Error bounds on the number of promoted electrons in SiO₂

SiO₂ is linear, in the order O–Si–O along z. It has O–Si = 1.52 Å. Ĥ is the Coulomb Hamiltonian of 12 electrons (18 more are frozen) in 10 orbitals: 5σg² 4σu² 2πu⁴ 1πg⁴ of Hartree–Fock (RHF) in cc-pVDZ, and the 4 virtual combinations closest to the STO-3G space. Its rounded integrals define a finite-basis problem, not the continuum one. Energies are in mEh, with totals counted from E(RHF) = −438.629 Eh. The Fock levels are 5σg −646 (74% on O), 4σu −559 (88% on O), 2πu −544 (73% on O), 1πg −499 (100% on O), 6σg 159 (57% on Si), 3πu 204 (74% on Si) and 5σu 866 (66% on Si). Percentages are uncertified weights of orbitals on sets of like atoms and, below, of vectors in excitations i → a of the RHF determinant (only the largest are listed).

ψ is the lowest of 1844 ¹Ag states (in D₂h), and A is the number of promoted electrons, the total occupation of the orbitals that RHF leaves empty. Operators are projected on these states. Enclose ⟨A⟩ in ψ from the means E, a and standard deviations σ, Δ of Ĥ, A in trial states φ: configuration interaction truncated by excitation rank. A sharp floor under the second level may be used. Bounds are rounded outwards. Widths are taken from the printed bounds; other table entries, intermediate steps and diagnostics use unrounded values.

As an exception, ratios quoted in the text come from the printed numbers. Bounds on sin θ are rounded up, and the worst-case cos θ down.

The one-electron matrix of A has the rounded eigenvalues 0 (×6), 1 (×4). Filling the unrounded ones from either end with 6 pairs gives A₋ = 0 ≤ A ≤ A₊ = 8. The determinant is an eigenstate of A, with Δ = 0, and its σ² = 375² is 21% 4σu 1πg → 6σg 3πu, 16% 1πg² → 3πu² and 15% 2πu² → 3πu². The second ¹Ag level (79% 2πu → 3πu), rounded down, is β = 278. A verified Cholesky factorization of Ĥ − β plus a rank-one term proves that only ψ lies below it (this step needs the whole matrix, and is not timed below).

Write ψ = φ cos θ + χ sin θ, with χ ⊥ φ. Any admixture of levels above β adds to the spread of φ's energy, so (Temple, Eckart) tan θ ≤ σ/(β − E), which for CISD is 177.9/(278 + 92.4): at worst, sin θ = 0.434 and cos θ = 0.9009. If B ⪰ 0 has mean b in φ, Cauchy–Schwarz gives ⟨B⟩ ≥ ⟨ψ|B|φ⟩²/b ≥ (b cos θ − Δ sin θ)²/b for a positive bracket (Weinhold). Here a = 0.128 and Δ = 0.4793. For B = A the bracket is 0.128×0.9009 − 0.4793×0.434 = −0.093, which adds nothing to A₋. For B = 8 − A the bracket is 7.872×0.9009 − 0.4793×0.434 = 6.884, so ⟨A⟩ ≤ 8 − 6.884²/7.872 ≈ 1.98.

The same steps for each trial state, with the milliseconds taken to find it, give:
φ | dimension | ms | E | σ | a | Δ | sin θ ≤ | lower | upper
RHF | 1 | <0.1 | 0.0 | 375 | 0.000 | 0 | 0.803 | A₋ | 5.16
CISD | 55 | 0.4 | −92.4 | 178 | 0.128 | 0.479 | 0.434 | A₋ | 1.98
CISDT | 243 | 3 | −101.7 | 96.9 | 0.166 | 0.555 | 0.248 | A₋ | 0.91
CISDTQ | 745 | 31 | −104.9 | 42.5 | 0.180 | 0.584 | 0.111 | 0.07 | 0.41
CISDTQ5 | 1317 | 200 | −105.4 | 13.5 | 0.183 | 0.591 | 0.0352 | 0.143 | 0.234
CISDTQ56 | 1715 | 540 | −105.4 | 4.11 | 0.183 | 0.592 | 0.0108 | 0.170 | 0.197

Every other configuration has A ≥ 1, so the RHF determinant has a weight of at least 0.803 in ψ. The width at CISDTQ56 is 15% of 0.183, the distance from RHF's 0 to the uncertified true 0.183.

Diagonalization (uncertified) gives E₀ = −105.42 and ⟨A⟩ = 0.1831, and locates the slack. For some of the trial states, the table compares the bound on sin θ that an exact E₀ would allow with the true value, and then shows what the error χ is made of and how much it changes ⟨A⟩:
φ | E − E₀ | Eckart's √((E − E₀)/(β − E₀)) | true sin θ | χ | cosine of χ and (A − a)φ | linear term, sin 2θ ⟨χ, Aφ⟩ | ⟨A⟩ − a
CISD | 13 | 0.19 | 0.089 | 62% triples | 0.38 | 0.032 | 0.055
CISDT | 3.7 | 0.099 | 0.042 | 82% quadruples | 0.24 | 0.011 | 0.017
CISDTQ | 0.48 | 0.036 | 0.013 | 81% 5-fold excitations | 0.15 | 0.0022 | 0.0030
CISDTQ5 | 0.045 | 0.011 | 0.0035 | 89% 6-fold excitations | 0.073 | 0.00030 | 0.00037
CISDTQ56 | 0.0032 | 0.0029 | 0.00079 | 94% 7-fold excitations | 0.025 | 2.4×10⁻⁵ | 2.8×10⁻⁵

At CISDT, the bound on sin θ is 5.9 times the truth: it allows for an error only 383 above E₀, while the root-mean-square excitation is 2320. For CISDT, (A − a)φ is 78% doubles and χ mainly quadruples, and taking the two as parallel overstates the linear term 4.2-fold.

With CISDTQ56's sin θ ≤ 0.0108, other observables are bounded too:
observable | range | RHF | a | Δ | lower | upper
inverse-distance sum at Si, Σ1/r over the active electrons, with r measured from the Si nucleus (in a₀⁻¹) | [4.03, 6.47] | 4.607 | 4.667 | 0.297 | 4.660 | 4.674
quadrupole moment Θ_zz, ½Σq(3z² − r²) over all charges q, about the centre of nuclear charge (in ea₀²) | [−28.3, 46.2] | −11.03 | −8.87 | 9.12 | −9.07 | −8.66

Varying O–Si, with new orbitals, CISDTQ56 gives:
O–Si | β − E | σ | sin θ ≤ | range | a | Δ | lower | upper
1.30 Å | 464 | 1.24 | 0.00267 | [0, 8] | 0.0987 | 0.439 | 0.0963 | 0.1011
1.52 Å | 383 | 4.11 | 0.0108 | [0, 8] | 0.183 | 0.592 | 0.170 | 0.197
1.80 Å | 246 | 9.07 | 0.0369 | [0, 8] | 0.37 | 0.799 | 0.30 | 0.44
2.10 Å | 119 | 8.24 | 0.0690 | [0, 8] | 0.68 | 0.987 | 0.55 | 0.86
2.40 Å | 45 | 5.34 | 0.118 | [0, 8] | 1.15 | 1.12 | 0.88 | 1.51

So ⟨A⟩ rises at each step from 1.30 Å to 2.40 Å.